Lowest level of a nonomino with hard, free and attractive walls

· · A ·
B C D ·
E F G H
· I · ·

In the union of these 9 unit squares, a particle has the energy ∫|∇ψ|² + ∮αψ², so that ∂ψ/∂n + αψ = 0 on the boundary. Here α = −0.5 along the left of I; α = 0 (free, or Neumann) along the right of I and the bottom of GH; and α = ∞ (hard, ψ = 0) on every other wall. Bound the lowest eigenvalue λ, in the continuum, and decide its sign. Also bound s = ∫ψ² over the wall with α = −0.5, for the normalized ground state.

Bounds are rounded outwards (lower ones down, upper ones up). Gaps and the bounds on s come from the printed numbers.

Along a straight run of squares, the energy per unit probability is at least the lowest level of an interval with the same length and end coefficients.

direction | runs | length | α at the ends | level ≥
along x | A | 1 | ∞, ∞ | 9.869
along x | BCD | 3 | ∞, ∞ | 1.096
along x | EFGH | 4 | ∞, ∞ | 0.616
along x | I | 1 | −0.5, 0 | −0.596
along y | ADG | 3 | 0, ∞ | 0.274
along y | BE | 2 | ∞, ∞ | 2.467
along y | CFI | 3 | ∞, ∞ | 1.096
along y | H | 1 | 0, ∞ | 2.467

No square's two runs are cheaper than I's, so slicing gives λ ≥ 0.5.

From above, try a piecewise bilinear ψ with these corner values:

 ·  ·  0  0  ·
 0  0  0  0  ·
 0  9 13  0  0
 0  0 14 13  0
 ·  0  0  ·  ·

Summed over A to I, ∫|∇ψ|² = (0 + 324 + 766 + 676 + 324 + 682 + 732 + 676 + 784)/6 = 2482/3 and ∫ψ² = (0 + 324 + 1468 + 676 + 324 + 3232 + 3930 + 676 + 784)/36 = 5707/18. The integral of ψ² is 0 where α = −0.5. So λ ≤ 14892/5707 ≤ 2.610.

Hersch's method gives each shared edge its own number p, and adds p∫ψ² over that edge to the energy on one side and −p∫ψ² on the other, which changes nothing in total. Each square then separates into intervals with these Robin coefficients at their ends (α at walls), and λ is at least the lowest square's level. The table gives each interval's two coefficients and its ground state, with rounded constants and coordinates measured within the square, and adds up the exact levels, each rounded down.

square | x ends: ground state | y ends: ground state | level ≥
A | (∞, ∞): sin(πx) | (−2.8, ∞): sinh(2.78(1−y)) | 9.869 − 7.720 = 2.149
B | (∞, −0.8): sin(0.759x) | (−0.6, ∞): sin(1.05(1−y)) | 0.576 + 1.108 = 1.684
C | (0.8, −0.1): cos(0.707x − 0.85) | (−0.6, ∞): sin(1.05(1−y)) | 0.499 + 1.108 = 1.607
D | (0.1, ∞): sin(1.63(1−x)) | (−1.1, 2.8): sinh(0.948(1−y) + 0.35) | 2.663 − 0.899 = 1.764
E | (∞, −1.5): sinh(1.29x) | (∞, 0.6): sin(1.88y) | −1.659 + 3.533 = 1.874
F | (1.5, 0): cos(0.988(1−x)) | (0.1, 0.6): cos(0.782y − 0.13) | 0.976 + 0.611 = 1.587
G | (0, 1.2): cos(0.918x) | (0, 1.1): cos(0.890y) | 0.842 + 0.792 = 1.634
H | (−1.2, ∞): sinh(0.790(1−x)) | (0, ∞): cos(πy/2) | −0.625 + 2.467 = 1.842
I | (−0.5, 0): cosh(0.772(1−x)) | (∞, −0.1): sin(1.50y) | −0.596 + 2.263 = 1.667

Hence λ ≥ 1.587, set by F. Subdividing tightens this. Each row below uses the optimal p on its grid for the lower bound, and Rayleigh–Ritz with piecewise biquadratic functions for the upper one. The best trial state's kinetic energy is 1.98. Graded parts grow as 1:3:5:… from both ends.

parts per side | numbers p | functions | lower | upper | gap/kinetic energy | time
1 | 10 | 27 | 1.649 | 2.065 | 21% | 6 ms
2 equal | 56 | 127 | 1.742 | 2.007 | 13% | 10 ms
4 graded | 256 | 543 | 1.842 | 1.959 | 5.9% | 20 ms
8 graded | 1088 | 2239 | 1.892 | 1.941 | 2.5% | 80 ms
16 graded | 4480 | 9087 | 1.914 | 1.934 | 1.0% | 0.4 s

The attraction is too weak to pull λ below zero, which slicing is the first to prove.

If α = −0.5 is changed to β, the old ground state shows that the new level is at most 1.934 + (β + 0.5)s.

β | lower | upper | hence
−0.75 | 1.878 | 1.911 | s ≤ 0.224
−0.55 | 1.902 | 1.932 | s ≤ 0.640
−0.45 | 1.912 | 1.940 | nothing
−0.25 | 1.929 | 1.955 | nothing

The best biquadratic trial state has s = 0.0882.